Casimir bounds for a Heisenberg magnet on an open chain of six sites

Site i has spin sᵢ and spin vector Sᵢ (ħ = 1). Enclose the lowest eigenvalue E₀ of
  (a) H = 2S₁·S₂ + 3S₂·S₃ + 3S₃·S₄ + 3S₄·S₅ + 2S₅·S₆, with all spins 1/2
  (b) H = S₁·S₂ + 2S₂·S₃ + S₃·S₄ + 2S₄·S₅ + S₅·S₆, with spin 5/2 on sites 1, 3, 4 and 6; 1/2 on sites 2 and 5
  (c) H = 2S₁·S₂ + S₂·S₃ + S₃·S₄ + S₄·S₅ + 2S₅·S₆, with all spins 1/2
  (d) H = 4S₁·S₂ + 5S₂·S₃ + 3S₃·S₄ + 5S₄·S₅ + 4S₅·S₆, with spin 3/2 on sites 1, 2, 5 and 6; 2 on sites 3 and 4

Bounds are rounded outwards (lower ones down, upper ones up). Percentages come from the rounded numbers as printed.

(a) Giving each term its own lowest eigenvalue, E₀ ≥ −39/4. Larger blocks can do better, and the addition of angular momenta solves some of them.

If the spins of two groups of sites add up to p ≥ q, the scalar product of their spin vectors is at least −q(p + 1). Allowing stars (a site with some of its neighbours), write H as the sum of the left sides in
  S₁·S₂ ≥ −(1/2)·(3/2) = −3/4
  S₂·(S₁ + S₃) ≥ −(1/2)·2 = −1
  2S₃·(S₂ + S₄) ≥ −2·(1/2)·2 = −2
  S₄·(S₃ + S₅) ≥ −1
  2S₅·(S₄ + S₆) ≥ −2
The shared terms add up: 1 + 1 = 2 for S₁·S₂; 1 + 2 = 3 for S₂·S₃, S₄·S₅; 2 + 1 = 3 for S₃·S₄. So E₀ ≥ −27/4 = −6.75.

For an upper bound, take 3a + 2b − c, where a = (1,2)(3,4)(5,6), b = (1,6)(2,3)(4,5), c = (1,3)(2,5)(4,6) are products of singlets (↑↓ − ↓↑)/√2. Between two of them, Sᵢ·Sⱼ is −3/4 or 3/4 times the overlap if their bonds link i to j in an odd or even number of steps, and otherwise 0. So
  ⟨a|H|a⟩ = (3/4)(−2 − 3 − 2) = −21/4
  ⟨a|b⟩ = 1/4, ⟨a|H|b⟩ = (3/16)(−2 − 3 − 3 − 3 − 2) = −39/16
  ⟨a|c⟩ = 1/4, ⟨a|H|c⟩ = (3/16)(−2 + 3 − 3 + 3 − 2) = −3/16
  ⟨b|H|b⟩ = (3/4)(−3 − 3) = −9/2
  ⟨b|c⟩ = 1/4, ⟨b|H|c⟩ = (3/16)(2 − 3 − 3 − 3 + 2) = −15/16
  ⟨c|H|c⟩ = (3/4)(0) = 0
and ⟨H⟩ = [9·(−21/4) + 12·(−39/16) − 6·(−3/16) + 4·(−9/2) − 4·(−15/16)]/[9 + 12·(1/4) − 6·(1/4) + 4 − 4·(1/4) + 1] = −717/116 ≤ −6.1810.

Hence −6.75 ≤ E₀ ≤ −6.1810, a gap of 9.2% of the trial energy's depth below the spectrum's mean (at 0). Numerically (uncertified) E₀ ≈ −6.2039, so the lower bound has 96% of the slack.

(b) Term by term, E₀ ≥ −77/4.

Allowing stars, write H as the sum of the left sides in
  S₂·S₃ ≥ −(1/2)·(7/2) = −7/4
  S₂·(S₁ + S₃) ≥ −(1/2)·6 = −3
  S₄·(S₃ + S₅) ≥ −(5/2)·4 = −10
  S₅·(S₄ + S₆) ≥ −3
Here 1 + 1 = 2 for S₂·S₃, S₄·S₅. So E₀ ≥ −71/4 = −17.75.

For an upper bound, take the state with
  S₁ + S₃ + S₅ (spin 11/2) and S₂ + S₄ + S₆ (spin 11/2) coupled to spin 0, with scalar product −143/4
In a group of sites at its largest spin p, Sᵢ acts as sᵢ/p times the group's spin, and an inner bond gives sᵢsⱼ. This gives ⟨H⟩ = −65/44 + 2·(−65/44) − 325/44 + 2·(−65/44) − 65/44 = −65/4 = −16.25.

Hence −17.75 ≤ E₀ ≤ −16.25, a gap of 9.2% of the trial energy's depth below the spectrum's mean (at 0). Numerically E₀ ≈ −16.9642, so the lower bound has 52% of the slack.

(c) Term by term, E₀ ≥ −21/4.

Allowing stars, write H as the sum of the left sides in
  S₁·S₂ ≥ −(1/2)·(3/2) = −3/4
  S₃·S₄ ≥ −3/4
  S₅·S₆ ≥ −3/4
  S₂·(S₁ + S₃) ≥ −1
  S₅·(S₄ + S₆) ≥ −1
Here 1 + 1 = 2 for S₁·S₂, S₅·S₆. So E₀ ≥ −17/4 = −4.25.

For an upper bound, take 4a − b − c, where a = (1,2)(3,4)(5,6), b = (1,2)(3,6)(4,5), c = (1,4)(2,3)(5,6). Between two of them, Sᵢ·Sⱼ is −3/4 or 3/4 times the overlap if their bonds link i to j in an odd or even number of steps, and otherwise 0. So
  ⟨a|H|a⟩ = (3/4)(−2 − 1 − 2) = −15/4
  ⟨a|b⟩ = −1/2, ⟨a|H|b⟩ = (−3/8)(−2 − 1 − 1 − 2) = 9/4
  ⟨a|c⟩ = −1/2, ⟨a|H|c⟩ = (−3/8)(−2 − 1 − 1 − 2) = 9/4
  ⟨b|H|b⟩ = (3/4)(−2 − 1) = −9/4
  ⟨b|c⟩ = 1/4, ⟨b|H|c⟩ = (3/16)(−2 − 1 − 1 − 1 − 2) = −21/16
  ⟨c|H|c⟩ = (3/4)(−1 − 2) = −9/4
and ⟨H⟩ = [16·(−15/4) − 8·(9/4) − 8·(9/4) − 9/4 + 2·(−21/16) − 9/4]/[16 − 8·(−1/2) − 8·(−1/2) + 1 + 2·(1/4) + 1] = −825/212 ≤ −3.8915.

Hence −4.25 ≤ E₀ ≤ −3.8915, a gap of 9.2% of the trial energy's depth below the spectrum's mean (at 0). Numerically E₀ ≈ −3.8972, so the lower bound has 98% of the slack.

(d) Term by term, E₀ ≥ −93.

Allowing stars, write H as the sum of the left sides in
  S₃·S₄ ≥ −2·3 = −6
  4S₂·(S₁ + S₃) ≥ −4·(3/2)·(9/2) = −27
  S₃·(S₂ + S₄) ≥ −2·(9/2) = −9
  S₄·(S₃ + S₅) ≥ −9
  4S₅·(S₄ + S₆) ≥ −27
Here 1 + 1 + 1 = 3 for S₃·S₄; 4 + 1 = 5 for S₂·S₃; 1 + 4 = 5 for S₄·S₅. So E₀ ≥ −78.

For an upper bound, take the state with
  S₁ + S₃ + S₅ (spin 5) and S₂ + S₄ + S₆ (spin 5) coupled to spin 0, with scalar product −30
This gives ⟨H⟩ = 4·(−27/10) + 5·(−18/5) + 3·(−24/5) + 5·(−18/5) + 4·(−27/10) = −72.

Hence −78 ≤ E₀ ≤ −72, a gap of 8.3% of the trial energy's depth below the spectrum's mean (at 0). Numerically E₀ ≈ −75.5824, so the upper bound has 60% of the slack.